The saturation field of the Kondo lattice model on the chain

Spin-½ electrons move on an infinite one-dimensional lattice. Each site i also has a localized spin ½, labelled i′. The bonds are j–(j+1). Each site has two bonds.

  H = −Σ_bonds t T_ij + Σ_sites J_K S_i·S_i′,

with T_ij = Σ_σ (c†_iσ c_jσ + h.c.), n_i = n_i↑ + n_i↓ and S_i the spin at i. Here t = 1 and J_K = 2. There is n = 1 electron per site. A field adds −ω times the total Sᶻ. What is the least ω = ω_c at which the state with all spins up is a ground state?

Bounds are rounded outwards (lower ones down, upper ones up), and Lanczos's values of Δ up. Percentages come from the printed bounds.

A lower bound on ω_c. The polarized state cannot hop, and is an eigenstate of H with energy 0.5 per site. If one flipped spin changes H by Δ, a dilute gas of them wins for ω < −Δ. Apply 3 S⁻_i − S⁻_i′, summed over the cells R with phase exp(ikR) at k = π. Lanczos's recursion from this state has the diagonal elements −1.6, −113/245, ≈−1.4323, ≈−0.67380, ≈−1.2469 and squared couplings 7.84, 10820/2401, ≈3.3738, ≈4.6598. Numbers marked ≈ are rounded from exact fractions, which the later steps use. Two vectors give Δ = −101/98 − √(77841/240100 + 7.84) ≤ −3.8879, and further ones −4.5560, −4.7537 and −4.8592.
A larger basis has every configuration, up to translation, that H reaches in a few steps from a flip within one site. With 26 of them, the lowest Δ is about −2.000 at k = 0, −2.292 at π/6, −3.058 at π/3, −3.846 at π/2, −4.467 at 2π/3, −4.859 at 5π/6 and −4.994 at π. At k = π the proved bounds are:
steps | configurations | ω_c is at least
1 | 4 | 4.0000
2 | 6 | 4.5615
3 | 8 | 4.7654
4 | 10 | 4.8595
6 | 14 | 4.9394
9 | 20 | 4.9793
12 | 26 | 4.9936
The flip can also fall apart. A hole at k = π changes H by at most −2.5000, and a distant down electron at k = 0 by at most −2.5000, so ω_c ≥ 5, which is better.

An upper bound. Spread the terms of one cell of H − ωSᶻ over equivalent places in a cluster operator h. The whole is then a positive sum of symmetric copies of h, so if all spins up is lowest in each, it is an exact ground state. The table has the least ω for which this was proved, with each type of term's total shared equally and with the shares optimized.
row | sites | bonds | equal weights | optimized | excess over 5 | seconds
(a) | 0 1 | 1 | 5.124 | 5.124 | 2.5% | <0.1
(b) | 0 1 2 | 2 | 5.332 | 5.084 | 1.7% | 0.1
(c) | 0 1 2 3 | 3 | 5.386 | 5.064 | 1.3% | 0.6

Row (a), with sites numbered from 1 as listed, has bonds 12. At ω = 5.13, take
  h = −T_12 + 2(S_1·S_1′ + S_2·S_2′)/2 − 5.13(Sᶻ_1 + Sᶻ_2)/2 − 5.13(Sᶻ_1′ + Sᶻ_2′)/2.
All spins up has −4.63. With Sᶻ lower by ½, 1, 3/2, … the lowest levels exceed that by about 0.03, 0.003, 1.77, 2.32, 4.34, 5.13, 7.73, 10.26. So ω_c ≤ 5.13. The table's 5.124 has a separate certificate, not shown, with less rounded coefficients.

Row (b) has bonds 12 23. At ω = 5.09, take
  h = −(T_12 + T_23)/2 + 0.72(S_1·S_1′ + S_3·S_3′)/2 + 1.28 S_2·S_2′ − 2.369(Sᶻ_1 + Sᶻ_3)/2 − 2.721 Sᶻ_2 − 1.838(Sᶻ_1′ + Sᶻ_3′)/2 − 3.252 Sᶻ_2′.
All spins up has −4.59. The levels exceed that by about 0.01, 0.002, 0.47, 0.73, 1.37, 1.66, 2.39, 3.08, 4.57, 5.64, 8.13, 10.18. So ω_c ≤ 5.09. The table's 5.084 has a separate certificate.

Row (c) is best, and equal weights reach only 5.124. Result: 5 ≤ ω_c ≤ 5.064. So no larger complex can lie more than 0.064 per flip below the best of the trial states. The upper bound comes from row (c), by a separate certificate that is not shown.